Weighted cluster bounds for the spinless t–V model on the fluorite net at n = 1/2

Spinless fermions move on an infinite three-dimensional lattice with sites A, B and C in each cell. Each cell's bonds, with the far end's cell offset in brackets, are A–B, A–C, A–C(1,0,0), B–A(1,0,0), A–C(0,1,0), B–A(0,1,0), A–C(0,0,1), B–A(0,0,1). Coordination numbers are 8 for A, and 4 for B and C.

  H = Σ_bonds [−t T_ij + V q_i q_j],

with T_ij = c†_i c_j + h.c. and q_i = n_i − ½. Here t = 1 and V = 2. There are n = 1/2 fermions per site, or 3/2 per cell, and e is the ground-state energy per site. How well do clusters of 2 to 14 sites bound e from below?

Bounds are rounded outwards (lower ones down, upper ones up), and a tiny safety margin can shift even round values. Unless stated otherwise, gaps and percentages come from the printed numbers.

Single bonds. First write H as a sum of two-site operators h.
  8 per cell (1 = A, 2 = B): h = −T_12 + 2 q_1 q_2. With N = 0 to 2 fermions the lowest levels are 0.5, −1.5 and 0.5.
The minima add, so e ≥ 8 × (−1.5)/3 = −4.0000.

Upper bounds come from trial states. Uncorrelated sites, filled at random, have energy 0. A Hartree–Fock state in a doubled cell (densities that differ by up to 0.48 on equivalent sites) gives e ≤ −1.0622. Separate rods holding 3/4 of the bonds, in matrix-product states of bond dimension 120, give e ≤ −0.9963. Large domains of trial states with densities 1/3 and 2/3 give e ≤ −1.5771. A gap is the distance from a lower bound to −1.5771, relative to the energy 1.5771 gained over the uncorrelated sites.

Anderson's clusters. Averaging a ground state over the lattice's symmetries keeps its energy and gives equivalent terms equal means. The equivalent sites are B ~ C. So if a cluster operator h has the same total coefficient, for each type of term, as one cell of H, then 3e = ⟨h⟩, which is at least the lowest level λ of h over all sectors of particle number. Particle–hole symmetry makes a chemical potential unnecessary. A cluster's means refer to the lowest state of h, or to a mixture if there are several. The table gives the lower bound on e when each total is shared equally, and when the shares are optimized. Sites are named by position, so B100 is site B of cell (1,0,0).
row | sites | shape | bonds | largest sector | equal weights | optimized | gap | seconds
(a) | A000 B000 C001 | path | 2 | 3 | −2.6667 | −2.6667 | 69% | <0.1
(b) | A000 B000 A001 | path | 2 | 3 | −2.6667 | −2.6667 | 69% | <0.1
(c) | A000 B000 A001 C001 | 4-ring | 4 | 6 | −2.1574 | −2.1574 | 37% | <0.1
(d) | A000 B000 A001 A010 | star | 3 | 6 | −2.2223 | −2.2223 | 41% | <0.1
(e) | A000 B000 A001 C001 A010 | 4-ring, one dangling site | 5 | 10 | −2.1648 | −2.0570 | 30% | <0.1
(f) | A000 B000 A001 A010 A100 | star | 4 | 10 | −2.0001 | −2.0001 | 27% | <0.1
(g) | A000 B000 A001 C001 A010 C010 | two 4-rings | 7 | 20 | −2.1413 | −1.9883 | 26% | <0.1
(h) | A000 B000 A001 C001 A010 A100 | 4-ring, two dangling sites | 6 | 20 | −2.0603 | −1.9355 | 23% | <0.1
(i) | A000 B000 A001 C001 A010 C010 C011 | three 4-rings | 9 | 35 | −1.9860 | −1.9347 | 23% | <0.1
(j) | A001 B001 A002 A010 A011 C011 A101 | 4-ring, three dangling sites | 7 | 35 | −2.0127 | −1.9248 | 22% | 0.1
(k) | A000 B000 A001 C001 A010 C010 C011 A100 | three 4-rings, one dangling site | 10 | 70 | −2.0697 | −1.8822 | 19% | 0.1
(l) | A011 B011 A012 A021 A101 A110 A111 C111 | 4-ring, four dangling sites | 8 | 70 | −1.9454 | −1.8950 | 20% | <0.1
(m) | A000 B000 A001 C001 A010 C010 A100 C101 C110 | four 4-rings | 12 | 126 | −1.9488 | −1.8189 | 15% | 0.1
(n) | A010 B010 A011 B011 A020 A101 A110 A111 C111 | two 4-rings, three dangling sites | 10 | 126 | −1.9735 | −1.8663 | 18% | 0.4
(o) | A001 B001 B010 A011 C011 B100 A101 C101 A110 C111 | five 4-rings | 14 | 252 | −1.8929 | −1.8175 | 15% | 0.2
(p) | A010 B010 A011 B011 A020 A021 A101 A110 A111 C111 | two 4-rings, four dangling sites | 11 | 252 | −1.9583 | −1.8628 | 18% | 0.8
(q) | A001 B001 A010 B010 A011 C011 A100 B100 A101 C101 A110 C110 | six 4-rings, two 6-rings | 18 | 924 | −1.8793 | −1.8755 | 19% | 0.5
(r) | A010 B010 A011 B011 A012 A020 A021 C021 A101 A110 A111 C111 | four 4-rings, three dangling sites | 15 | 924 | −1.9019 | −1.7793 | 13% | 2
(s) | B000 A001 B001 A010 B010 A011 C011 A100 B100 A101 C101 A110 C110 C111 | twelve 4-rings | 24 | 3432 | −1.7816 | −1.7816 | 13% | 1
(t) | A011 B011 A012 A021 A101 B101 A102 A110 B110 A111 C111 A112 C112 A201 | five 4-rings, three dangling sites | 18 | 3432 | −1.8949 | −1.7166 | 8.8% | 8
With equal weights (e), (g), (h), (j), (k), (m), (n), (p), (r) and (t) each lose to some smaller cluster. Optimized, (r) with 12 sites beats every equal-weight row. At equal size, optimized (f) beats (e), (h) beats (g), (j) beats (i), (r) beats (q) and (t) beats (s) despite having fewer bonds.

Number the sites as listed, from 1. Row (e) has bonds 12 14 23 25 34. Its optimized weights round to
  h = −3.35(T_12 + T_23)/2 − 3.02(T_14 + T_34)/2 − 1.63 T_25 + 14.89(q_1 q_2 + q_2 q_3)/2 + 2.04(q_1 q_4 + q_3 q_4)/2 − 0.93 q_2 q_5.
With 0, 1, 2, … fermions the lowest levels are about 4.00, −4.71, −6.171, −6.171, −4.71, 4.00. The proved minimum gives e ≥ −6.1708/3 ≥ −2.0570.

Row (g) has bonds 12 14 16 23 25 34 56. Its optimized weights round to
  h = −2.22 T_12 − 1.77(T_14 + T_16)/2 − 1.77(T_23 + T_25)/2 − 2.24(T_34 + T_56)/2 + 4.81 q_1 q_2 + 7.2(q_1 q_4 + q_1 q_6)/2 + 7.19(q_2 q_3 + q_2 q_5)/2 − 3.2(q_3 q_4 + q_5 q_6)/2.
The levels are about 4.00, −4.47, −5.30, −5.965, −5.30, −4.47, 4.00. The proved minimum gives e ≥ −5.9653/3 ≥ −1.9885. A separate certificate, not shown, has less rounded coefficients, and its own minimum over all particle numbers gives −1.9883.

Row (h) has bonds 12 14 23 25 26 34. Its optimized weights round to
  h = −2.82(T_12 + T_23)/2 − 1.18(T_14 + T_34)/2 − 4(T_25 + T_26)/2 + 14.84(q_1 q_2 + q_2 q_3)/2 − 0.61(q_1 q_4 + q_3 q_4)/2 + 1.77(q_2 q_5 + q_2 q_6)/2.
The levels are about 4.00, −5.803, −5.806, −5.56, −5.806, −5.803, 4.00. The proved minimum gives e ≥ −5.8065/3 = −1.9355.

Row (m) has bonds 12 14 16 23 25 27 34 38 56 59 78 79. In its certificate, h is the sum over rows of the coefficient times the average of the operators.
operators | equal share | mean at equal shares (uncertified) | optimized coefficient, rounded
T_ij, total −8:
  T_12, T_23, T_25, T_27 | 1/3 | 0.26 | −4.9
  T_14, T_16, T_34, T_38, T_56, T_59, T_78, T_79 | 2/3 | 0.44 | −3.1
q_i q_j, total 16:
  q_1 q_2, q_2 q_3, q_2 q_5, q_2 q_7 | 1/3 | −0.16 | 16
  q_1 q_4, q_1 q_6, q_3 q_4, q_3 q_8, q_5 q_6, q_5 q_9, q_7 q_8, q_7 q_9 | 2/3 | −0.18 | 0
The levels are about 4.00, −4.88, −5.08, −5.32, −5.456, −5.456, −5.32, −5.08, −4.88, 4.00. The proved minimum gives e ≥ −5.4565/3 ≥ −1.8189. Equal weights let ⟨T_14⟩ exceed ⟨T_12⟩ by 0.18, and the optimum brings both to about 0.34.

Reweighting (m) gains 0.1299, or 35% of its gap at equal weights. By the unrounded bounds of separate runs, reweighting only q_i q_j gives 36% of that gain and only T_ij gives 32%.

The gap 0.2418 of (m) splits among the terms of H by the difference of their uncertified means:
term | coefficient per site | mean in the bound | in the best trial state | part of the gap
T_ij | −8/3 | 0.33519 | 0.16949 | 0.442
q_i q_j | 16/3 | −0.17343 | −0.21097 | −0.200

Result: −1.7166 ≤ e ≤ −1.5771, a gap of 8.8%. The lower bound comes from row (t), by a separate certificate that is not shown. The best single-domain mean-field energy found, −1.0622, is too high by 0.5149 to 0.6544.